A local average in the lattice gas with at most two particles to a bond on the maple-leaf lattice

The infinite maple-leaf lattice has sites A to F in each cell (x,y). The bonds are A–B, A–C, A–D, A–E(0,−1), A–F(0,−1), B–C, B–D(−1,0), B–E(−1,0), B–F(0,−1), C–D, C–E(−1,0), C–F, D–E, D–F, E–F and their translates, where a bare letter means cell 0. Each site holds n = 0 to 2 particles, and cᵢⱼ is 1 if nᵢ + nⱼ > 2 and otherwise 0. The Boltzmann weight has a factor (1 − cᵢⱼ) for each bond. Bound ⟨nᵢ⟩ on site A, averaged over the lattice's symmetries, in any periodic Gibbs state.

Bounds are rounded outwards (lower ones down, upper ones up), and the gaps between them come from the printed numbers.

Averaging over lattice symmetries keeps a state Gibbs. In a Gibbs state any finite set of free sites has Boltzmann probabilities given its boundary (the Dobrushin–Lanford–Ruelle equations), but the boundary's distribution is unknown. So any quantity's average lies between its least and greatest conditional mean, and terms that average to zero by symmetry may be added to it first. The tables give these conditional means, with one boundary state for each distinct row of means, and in each ⟨X⟩ is the wanted average. Boundary states that break an exclusion, or leave the free sites no allowed state, cannot occur and are left out.

Let site 0 = A be free, with the boundary 1 = B, 2 = C, 3 = D, 4 = E(0,−1), 5 = F(0,−1). Take X = n₀, Y = n₀², V = (n₁² + n₂² + n₃² + n₄² + n₅²)/5 and W = (n₁ + n₂ + n₃ + n₄ + n₅)/5. By symmetry ⟨Y⟩ = ⟨V⟩ and ⟨X⟩ = ⟨W⟩.
boundary | odds 0:1:2 | X | Y | V | W | X − (15/16)(Y − V) + (15/16)(X − W) | X − (3/10)(Y − V) + (1/10)(X − W)
00000 | 1:1:1 | 1 | 5/3 | 0 | 0 | 3/8 | 3/5
00001 | 1:1:0 | 1/2 | 1/2 | 1/5 | 1/5 | 0.500 | 0.440
00002 | 1:0:0 | 0 | 0 | 4/5 | 2/5 | 3/8 | 0.200
00011 | 1:1:0 | 1/2 | 1/2 | 2/5 | 2/5 | 0.500 | 0.480
00102 | 1:0:0 | 0 | 0 | 1 | 3/5 | 3/8 | 0.240
00111 | 1:1:0 | 1/2 | 1/2 | 3/5 | 3/5 | 0.500 | 0.520
00202 | 1:0:0 | 0 | 0 | 8/5 | 4/5 | 0.750 | 0.400
00211 | 1:0:0 | 0 | 0 | 6/5 | 4/5 | 3/8 | 0.280
01111 | 1:1:0 | 1/2 | 1/2 | 4/5 | 4/5 | 0.500 | 0.560
10211 | 1:0:0 | 0 | 0 | 7/5 | 1 | 3/8 | 0.320
10220 | 1:0:0 | 0 | 0 | 9/5 | 1 | 0.750 | 0.440
11111 | 1:1:0 | 1/2 | 1/2 | 1 | 1 | 0.500 | 3/5
20220 | 1:0:0 | 0 | 0 | 12/5 | 6/5 | 1.125 | 3/5
X − (15/16)(Y − V) + (15/16)(X − W) is least at 00000, 00002 and three other rows, so ⟨X⟩ ≥ 3/8. X − (3/10)(Y − V) + (1/10)(X − W) is greatest at 00000, 11111 and 20220, so ⟨X⟩ ≤ 3/5.

Let sites 0 = F(0,−1) and 1 = A be free, with the boundary 2 = B, 3 = C(0,−1), 4 = D(0,−1), 5 = E(0,−1), 6 = C, 7 = D. Take X = (n₀ + n₁)/2, Y = (n₀² + n₁²)/2, V = (n₂² + n₃² + n₄² + n₅² + n₆² + n₇²)/6 and W = (n₂ + n₃ + n₄ + n₅ + n₆ + n₇)/6. By symmetry ⟨Y⟩ = ⟨V⟩ and ⟨X⟩ = ⟨W⟩.
boundary | odds 00:01:02:10:11:20 | X | Y | V | W | X − (Y − V) + (X − W) | X − (8/23)(Y − V) + (7/23)(X − W)
000000 | 1:1:1:1:1:1 | 2/3 | 1 | 0 | 0 | 1/3 | 12/23
000001 | 1:1:0:1:1:1 | 3/5 | 4/5 | 1/6 | 1/6 | 0.400 | 0.512
000002 | 1:0:0:1:0:1 | 1/2 | 5/6 | 2/3 | 1/3 | 0.500 | 0.493
000011 | 1:1:0:1:1:1 | 3/5 | 4/5 | 1/3 | 1/3 | 0.400 | 0.519
000100 | 1:1:0:1:1:0 | 1/2 | 1/2 | 1/6 | 1/6 | 0.500 | 0.486
000101 | 1:1:0:1:1:0 | 1/2 | 1/2 | 1/3 | 1/3 | 0.500 | 0.493
000102 | 1:0:0:1:0:0 | 1/4 | 1/4 | 5/6 | 1/2 | 0.583 | 0.377
000111 | 1:1:0:1:1:0 | 1/2 | 1/2 | 1/2 | 1/2 | 0.500 | 0.500
000200 | 1:0:0:0:0:0 | 0 | 0 | 2/3 | 1/3 | 1/3 | 0.130
000201 | 1:0:0:0:0:0 | 0 | 0 | 5/6 | 1/2 | 1/3 | 0.138
000202 | 1:0:0:0:0:0 | 0 | 0 | 4/3 | 2/3 | 0.667 | 0.261
000211 | 1:0:0:0:0:0 | 0 | 0 | 1 | 2/3 | 1/3 | 0.145
001102 | 1:0:0:1:0:0 | 1/4 | 1/4 | 1 | 2/3 | 0.583 | 0.384
001111 | 1:1:0:1:1:0 | 1/2 | 1/2 | 2/3 | 2/3 | 0.500 | 0.507
010202 | 1:0:0:0:0:0 | 0 | 0 | 3/2 | 5/6 | 0.667 | 0.268
010211 | 1:0:0:0:0:0 | 0 | 0 | 7/6 | 5/6 | 1/3 | 0.152
011102 | 1:0:0:1:0:0 | 1/4 | 1/4 | 7/6 | 5/6 | 0.583 | 0.391
011111 | 1:1:0:1:1:0 | 1/2 | 1/2 | 5/6 | 5/6 | 0.500 | 0.514
020202 | 1:0:0:0:0:0 | 0 | 0 | 2 | 1 | 1.000 | 0.391
020211 | 1:0:0:0:0:0 | 0 | 0 | 5/3 | 1 | 0.667 | 0.275
110211 | 1:0:0:0:0:0 | 0 | 0 | 4/3 | 1 | 1/3 | 0.159
111102 | 1:0:0:1:0:0 | 1/4 | 1/4 | 4/3 | 1 | 0.583 | 0.399
111111 | 1:1:0:1:1:0 | 1/2 | 1/2 | 1 | 1 | 0.500 | 12/23
120202 | 1:0:0:0:0:0 | 0 | 0 | 13/6 | 7/6 | 1.000 | 0.399
120211 | 1:0:0:0:0:0 | 0 | 0 | 11/6 | 7/6 | 0.667 | 0.283
220202 | 1:0:0:0:0:0 | 0 | 0 | 8/3 | 4/3 | 1.333 | 12/23
X − (Y − V) + (X − W) is least at 000000, 000200 and four other rows, so ⟨X⟩ ≥ 1/3. X − (8/23)(Y − V) + (7/23)(X − W) is greatest at 000000, 111111 and 220202, so ⟨X⟩ ≤ 12/23.

Using every such identity gives a linear program for the boundary states' probabilities. Each row below adds one set of free sites, which replaces any that it contains. Gaps are relative to |⟨nᵢ⟩|, which is 0.486 at the last row's midpoint.
region added | unknowns | ⟨nᵢ⟩ ≥ | ⟨nᵢ⟩ ≤ | gap | time
each single site | 70 | 0.375 | 0.546 | 35% | 0.01 s
F(0,−1), A | 105 | 0.451 | 0.501 | 10% | 0.01 s
A, B | 291 | 0.471 | 0.501 | 6.2% | 0.08 s
A, D | 644 | 0.4824 | 0.4887 | 1.3% | 0.5 s
A, B, C | 534 | 0.4830 | 0.4878 | 0.99% | 0.3 s
E(−1,0), A, B | 933 | 0.4839 | 0.4873 | 0.70% | 2 s
A, B, C, D | 504 | 0.4842 | 0.4872 | 0.62% | 0.2 s

In row 7, the range is [0.0000, 1.0001] from one region and its own symmetries alone, [0.4700, 0.5001] with identities between single sites and [0.4835, 0.4878] with those between pairs. With an added weight w^(nᵢ) for each site, row 7 gives [0.4324, 0.4360] at w = 4/5, [0.4528, 0.4563] at w = 7/8, [0.5164, 0.5188] at w = 8/7 and [0.5383, 0.5404] at w = 5/4.